Building the Kantorovich potential of seven dipoles on 13 sites of a triangular lattice

A finite lattice model has seven dipoles, at most one per site. Along two unit vectors at 60°, the sites are A (6,0), B (7,0), C (3,1), D (4,1), E (5,1), F (6,1), G (1,2), H (2,2), J (3,2), K (0,3), L (1,3), M (2,3), P (1,4):

           A B
      C D E F
   G H J
  K L M
     P

The dipolar pair energy 200/r³ is rounded to w = 200, 38, 25, 11, 7, 5, 4, 2, 2, 1, 1, 1 at squared distances r² = 1, 3, 4, 7, 9, 12, 13, 19, 21, 27, 28, 37. The mean occupations are ρ = A 0.9, B 0.4, C 0.4, D 0.4, E 0.5, F 0.5, G 0.5, H 0.6, J 0.5, K 0.5, L 0.8, M 0.5, P 0.5. A plan is a mixture of configurations (lists of occupied sites) with these means, and V is the least mean repulsion of any plan. No quantum state with these occupations has less.

The pair energies are
    B  C   D   E   F  G   H   J   K   L   M   P
A 200 11  38 200 200  2   5  11   1   2   4   2
B      4  11  38 200  1   2   5   1   1   2   1
C        200  25   7 38 200 200  11  25  38  11
D            200  25 11  38 200   5  11  25   7
E                200  4  11  38   2   5  11   4
F                     2   4  11   1   2   5   2
G                       200  25 200 200  38  25
H                           200  38 200 200  38
J                                11  38 200  25
K                                   200  25  38
L                                       200 200
M                                           200

Given any potential u on the sites, call a configuration's repulsion minus its sum of u its net energy. If c is the lowest of the 1716 net energies, averaging gives V ≥ c + Σ u_i ρ_i. Start from the Hartree potential Σ_{j≠i} w_ij ρ_j, rounded: u = A 314, B 312, C 397, D 387, E 425, F 387, G 449, H 606, J 477, K 329, L 559, M 549, P 339. The lowest is BCEGKMP, with c = 717 − 312 − 397 − 425 − 449 − 329 − 549 − 339 = −2083, so V ≥ −2083 + 3009.3 = 926.3.

If every lowest configuration has at most k dipoles in a set S, but ρ(S) > k, raising u on S by δ gains δ(ρ(S) − k), until a fuller configuration ties. Each step scans many sets for an S with a large gain. It lists the configurations that are lowest, then one that ties with them soonest and its present net energy.
1. S = AKL has ρ = 2.2 but gets 1 from BCEGKMP. ADFHKMP has 2 there, at 901 − 314 − 387 − 387 − 606 − 329 − 549 − 339 = −2010, so δ = 73. Now u = (387, 312, 397, 387, 425, 387, 449, 606, 477, 402, 632, 549, 339), c = −2156, V ≥ 1013.9.
2. S = AGHJL has ρ = 3.3 but gets at most 2 from ADFHKMP, BCEGKMP. ADFHKLM has 3 there, at 1229 − 387 − 387 − 387 − 606 − 402 − 632 − 549 = −2121, so δ = 35. Now u = (422, 312, 397, 387, 425, 387, 484, 641, 512, 402, 667, 549, 339), c = −2226, V ≥ 1059.4.
3. S = AEGHJ has ρ = 3 but gets 2 from ADFHKLM, ADFHKMP. BCEGJLP has 3 there, at 913 − 312 − 397 − 425 − 484 − 512 − 667 − 339 = −2223, so δ = 3. Now u = (425, 312, 397, 387, 428, 387, 487, 644, 515, 402, 667, 549, 339), c = −2232, V ≥ 1062.4.
4. S = AGHJLMP has ρ = 4.3 but gets 4 from ADFHKLM, ADFHKMP, BCEGJLP. ACFGJLP has 5 there, at 1039 − 425 − 397 − 387 − 487 − 515 − 667 − 339 = −2178, so δ = 54. Now u = (479, 312, 397, 387, 428, 387, 541, 698, 569, 402, 721, 603, 393), c = −2448, V ≥ 1078.6.
5. S = ABCDHJ has ρ = 3.2 but gets 3 from ACFGJLP, ADFHKLM, ADFHKMP, BCEGJLP. ADFHJKP has 4 there, at 900 − 479 − 387 − 387 − 698 − 569 − 402 − 393 = −2415, so δ = 33. Now u = (512, 345, 430, 420, 428, 387, 541, 731, 602, 402, 721, 603, 393), c = −2547, V ≥ 1085.2.
6. S = AEGHL has ρ = 3.3 but gets at most 3 from ACFGJLP, ADFHJKP, ADFHKLM, ADFHKMP, BCEGJLP. ACEGJLP has 4 there, at 1091 − 512 − 430 − 428 − 541 − 602 − 721 − 393 = −2536, so δ = 11. Now u = (523, 345, 430, 420, 439, 387, 552, 742, 602, 402, 732, 603, 393), c = −2580, V ≥ 1088.5.
7. S = ABGHMP has ρ = 3.4 but gets 3 from ACEGJLP, ACFGJLP, ADFHKLM, BCEGJLP. ABCEGLM has 4 there, at 1049 − 523 − 345 − 430 − 439 − 552 − 732 − 603 = −2575, so δ = 5. Now u = (528, 350, 430, 420, 439, 387, 557, 747, 602, 402, 732, 608, 398), c = −2595, V ≥ 1090.5.
8. S = ABDGHLP has ρ = 4.1 but gets 4 from ABCEGLM, ABEHJKP, ACEGJLP, ACFGJLP, ADFHKLM, BCEGJLP. ADFGJLP has 5 there, at 1039 − 528 − 420 − 387 − 557 − 602 − 732 − 398 = −2585, so δ = 10. Now u = (538, 360, 430, 430, 439, 387, 567, 757, 602, 402, 742, 608, 408), c = −2635, V ≥ 1091.5.
9. S = GH has ρ = 1.1 but gets 1 from ABCEGLM, ABEHJKP, ACEGJLP, ACFGJLP, ADFGJLP, ADFHKLM, BCEGJLP. ABEGHJP has 2 there, at 1037 − 538 − 360 − 439 − 567 − 757 − 602 − 408 = −2634, so δ = 1. Now u = (538, 360, 430, 430, 439, 387, 568, 758, 602, 402, 742, 608, 408), c = −2636, V ≥ 1091.6.

The lowest configurations can now be mixed into ρ, and such a plan attains the bound:
probability | configuration | repulsion | sum of u
0.4 | ADFHKLM | 1229 | 3865
0.1 | ABCEGLM | 1049 | 3685
0.1 | ABEGHJP | 1037 | 3673
0.1 | ABEHJKP | 871 | 3507
0.1 | ACEGJLP | 1091 | 3727
0.1 | ACFGJLP | 1039 | 3675
0.1 | BCEGJLP | 913 | 3549
Hence V = 0.4·1229 + 0.1·1049 + 0.1·1037 + 0.1·871 + 0.1·1091 + 0.1·1039 + 0.1·913 = 1091.6, which is 413.27 below the mean field, Σ_{i<j} w_ij ρ_i ρ_j = 1504.87. Relative to that 413.27, the gap was 40% initially, 7.8% after step 2, 1.5% after step 5, 0.27% after step 7 and 0.024% after step 8.

A state with this density exceeds V by its mean net energy above c. The next configurations are AEGHJKP (1 above), ABDGJLP (4 above), ABEGJLM (4 above), ABEHJKL (4 above), ABEGJLP (6 above) and ADFHKMP (6 above), which ties with one other. So any state with this density, quantum or classical, whose repulsion is at most 1091.7 has at least 90% of its probability on the eight lowest ones.